12 + 3 unequal charges on the sphere S² with the Yukawa repulsion exp(−2r)/r

15 classical particles lie on the unit sphere in ℝ³: 12 of kind A with charge q = 1 and 3 of kind B with charge q = 2. A pair at chord distance r has the energy qq′ times exp(−2r)/r. Enclose the lowest total energy E₀.

Bounds are rounded outwards (lower ones down, upper ones up). Unless stated otherwise, gaps come from the printed bounds.

Write exp(−2r)/r as f(t), with t = x·y = 1 − r²/2. The zonal polynomials of S² are P₁ = t, P₂ = (3t² − 1)/2, P₃ = (5t³ − 3t)/2, P₄ = (35t⁴ − 30t² + 3)/8, … By the addition theorem, Σ_ij z_i z_j P_k(t_ij) ≥ 0 for any weights z.

First take z = q. Then any h = Σ c_k P_k ≤ f with c₁, c₂, … ≥ 0 gives E₀ ≥ [324c₀ − 24h(1)]/2, as Σq = 18 and Σq² = 24. That is the Delsarte–Yudin problem for M = 27/2 ≈ 13.5 equal particles. If their low multipoles vanished, a particle's partners would have Σ t^j = M⟨t^j⟩ − 1, with the uniform average ⟨t^j⟩, that is −1, 3.5, −1, 1.7, −1, 0.9286, … The best h of degree m touches f at the nodes t of their Gauss or Radau rule, with weights w, and proves 12 Σ w f. The table uses the unrounded t and w.
m | t (w) | f(t) | lower bound
1 | −2/25 (12.5) | 0.03599 | 5.39
2 | −1 (3.05), 5/23 (9.45) | 0.009158, 0.06547 | 7.75
3 | −0.629 (5.95), 0.418 (6.55) | 0.01499, 0.1073 | 9.50
4 | −1 (1.23), −0.409 (5.89), 0.489 (5.39) | 0.009158, 0.02075, 0.1310 | 10.067
5 | −0.874 (2.27), −0.301 (5.2), 0.508 (5.02) | 0.01076, 0.02463, 0.1385 | 10.179

A single h touches f at the same t for all pairs, whatever their charges. Instead give pairs of the kinds a and b their own h_ab = c_ab + Σ G_k[a, b] P_k ≤ f. If the matrices G_k are positive semidefinite, each multipole term T_k = ½ Σ_ij q_i q_j G_k[a_i, a_j] P_k(t_ij) is nonnegative, and E is a constant plus Σ_pairs qq′(f − h_ab) + Σ T_k. A certificate of degree 4, checked in interval arithmetic, is
h_AA = 0.10764 + 0.2068 P₁ + 0.1736 P₂ + 0.1028 P₃ + 0.0374 P₄
h_AB = 0.09883 + 0.1764 P₁ + 0.1354 P₂ + 0.0684 P₃ + 0.0197 P₄
h_BB = 0.08935 + 0.1505 P₁ + 0.1057 P₂ + 0.0458 P₃ + 0.0104 P₄
The G_k pass an exact positivity test, with determinants 6.4×10⁻⁶, 1.6×10⁻⁵, 3.0×10⁻⁵, 8.7×10⁻⁷. The constant is qq′c_ab for each pair, less ½q² Σ_k G_k[a, a] for each particle:
E₀ ≥ 66 × 0.10764 + 72 × 0.09883 + 12 × 0.08935 − 6 × 0.5206 − 6 × 0.3124 = 10.2942.

Semidefinite programs give the best certificates. The middle columns are the dual optimum's nearest shell with at least 0.05 partners, as t (partners), and are uncertified.
degree | A around A | A around B | B around B | lower bound | seconds
1 | −0.043 (11) | −0.1 (12) | −0.158 (2) | 5.41 | 0.05
2 | 0.269 (8.61) | 0.188 (8.33) | 0.101 (2) | 7.81 | 0.07
4 | 0.571 (4.51) | 0.439 (5.35) | 0.29 (1.07) | 10.303 | 0.1
5 | 0.613 (3.65) | 0.452 (5.81) | 0.275 (0.57) | 10.5188 | 0.2
6 | 0.602 (3.63) | 0.478 (5.7) | 0.322 (0.19) | 10.5380 | 0.2
10 | 0.608 (3.5) | 0.473 (5.96) | −0.461 (1.76) | 10.54334 | 0.5
18 | 0.608 (3.51) | 0.473 (5.91) | 0.322 (0.07) | 10.54400 | 0.8

The best of 800 numerical descents (point group D3h) has its nearest pairs in these ranges (up to four in a row).
pairs | t (partners) | energy of all such pairs
A around A | 0.63 to 0.6 (3.5), −0.09 to −0.14 (3), −0.22 (1), −0.48 (0.5) | 5.079844
A around B | 0.51 to 0.45 (6), −0.26 (4), −0.9 (2) | 5.256227
B around B | −0.5 (2) | 0.216860
So 10.54400 ≤ E₀ ≤ 10.55294. Relative to the upper bound, the gap is 3.5% with a single h of degree 5, and with matrices 49% at degree 1, 26% at 2, 2.4% at 4, 0.32% at 5, 0.14% at 6, 0.091% at 10 and 0.085% at 18.

From unrounded values, the last gap comes from f − h on AB pairs (47%), f − h on AA pairs (16%), T₂ (10%), T₆ (8%) and other terms, each no larger (19% in all). In the degree-18 certificate, the top eigenvectors of G₁, G₂, …, times the charges, weight a B 1.65, 1.49, 1.25, 0.93, 0.44, −0.92 times as much as an A, against the charge ratio 2.